Lower bounds from spin-reflection positivity for an eight-site piece of the triangular lattice in the attractive Hubbard model

The sites, with one orbital each, lie on a triangular grid:

 1   2
   3   4   5   6
         7   8

The 12 nearest-neighbour bonds are 1–2–3–4–5–6, 7–8, 1–3, 2–4, 4–7, 5–7, 5–8 and 6–8. The Hamiltonian is H = −t Σ hᵢⱼ + U Σ nᵢ↑nᵢ↓, where hᵢⱼ = Σσ (c†ᵢσ cⱼσ + h.c.) hops along a bond. Here t = 1 and U = −1, so energies are in units of t.

E(N) is the lowest energy of this finite lattice model with N electrons. We certify E(6) and its even neighbours.

Bounds are rounded outwards (lower ones down, upper ones up), unless marked ≈. Differences and percentages come from the printed numbers, and errors marked < are rounded up.

Every multiplet of 6 electrons has a state with three of each spin. Its amplitudes form a 56×56 matrix W, indexed by the up and down occupations a and b. H acts as L(W) = TW + WT + D∘W, where T is the one-body operator for three spinless fermions, ∘ multiplies entries and D(a, b) = −a·b. So D is minus a Gram matrix.

Replacing a Hermitian W by |W| can't raise that term and changes no other, so some lowest state has W₀ ⪰ 0 (Lieb). If W ≻ 0 and L(W) ⪰ eW, then E(6) tr(W₀W) = tr(W₀L(W)) ≥ e tr(W₀W). This matrix form of Barta's bound needs only 56×56 factorizations for 3,136 amplitudes. The one-electron levels are −3.176, −2.266, −0.482, 0.372, 1 (twice), 1.552 and 2. W = 1 has L(W) = 2T − 3, so the lowest three give e ≈ 2×(−5.924) − 3 = −14.848. The best determinant found gives −13.01019 and a converged Lanczos vector −13.11915. Errors below are measured from the latter, as shares of the correlation energy between the two, 0.10896.

The matrix exp(−βT) is a number-projected BCS state, and multiplying its entries by exp(−gD), a Gutzwiller factor, keeps it positive. With tr W² = 1 and δ = 10⁻⁷ added to the diagonal, the largest e and the Rayleigh quotient bracket E(6) (a dash is below −100):

β | g = 0 | g = 0.05 | g = 0.1 | g = 0.2 | g = 0.3
0.3 | [−13.77, −9.5] | [−13.80, −9.3] | [−13.83, −9.1] | [−13.89, −8.7] | [−13.94, −8.2]
0.5 | [−13.47, −11.5] | [−13.50, −11.3] | [−13.53, −11.2] | [−13.59, −10.8] | [−13.65, −10.4]
0.7 | [−13.39, −12.32] | [−13.35, −12.25] | [−13.37, −12.16] | [−13.43, −11.9] | [−13.49, −11.6]
1.5 | [–, −12.97] | [−32, −13.00] | [−16.1, −13.01] | [−13.212, −12.97] | [−13.28, −12.85]
3 | [–, −13.024] | [−46, −13.072] | [−28, −13.101] | [−24, −13.102] | [−22.5, −13.027]
10 | [–, −13.00] | [–, −13.053] | [–, −13.085] | [–, −13.093] | [–, −13.024]

The best lower bound here, at β = 1.5 and g = 0.2, errs by 85%, and the best upper bound, at β = 3 and g = 0.2, by 16%. The latter state's own lower bound is worse than that of W = 1. Lanczos vectors grown from W = 1 needn't be positive, so δ is tuned for their lower bounds.

steps | least eigenvalue of W | δ | E(6) ≥ | error | E(6) ≤ | error
4 | −0.03 | 0.1 | −13.52 | 368% | −12.006 | >1000%
8 | −0.005 | 0.1 | −13.30 | 166% | −13.093 | 24%
12 | −0.002 | 0.01 | −13.142 | 21% | −13.11883 | 0.29%
16 | −5×10⁻⁵ | 0.003 | −13.134 | 14% | −13.11912 | 0.028%
24 | 4×10⁻⁶ | 10⁻⁴ | −13.11937 | 0.20% | −13.11915 | <0.010%

After 54 Lanczos steps, W's eigenvalues begin 0.986, 0.126, 0.068, 0.053 and 0.048. With δ = 10⁻⁷ it proves −13.11916 ≤ E(6) ≤ −13.11915, in 0.02 s. Other sectors go the same way.

N | size of W | free electrons | E(N) ≥ | E(N) ≤ | E(N) − E(N − 2)
2 | 8 | −6.352 | −6.5349 | −6.5348 | –
4 | 28 | −10.884 | −11.4631 | −11.4630 | [−4.9283, −4.9281]
6 | 56 | −11.848 | −13.1192 | −13.1191 | [−1.6562, −1.6560]
8 | 70 | −11.104 | −13.3972 | −13.3970 | [−0.2781, −0.2778]
10 | 56 | −9.104 | −12.6295 | −12.6294 | [0.7675, 0.7678]

So at N = 6 the next pair costs 1.3779 to 1.3784 more than the last, against 1.708 for free electrons.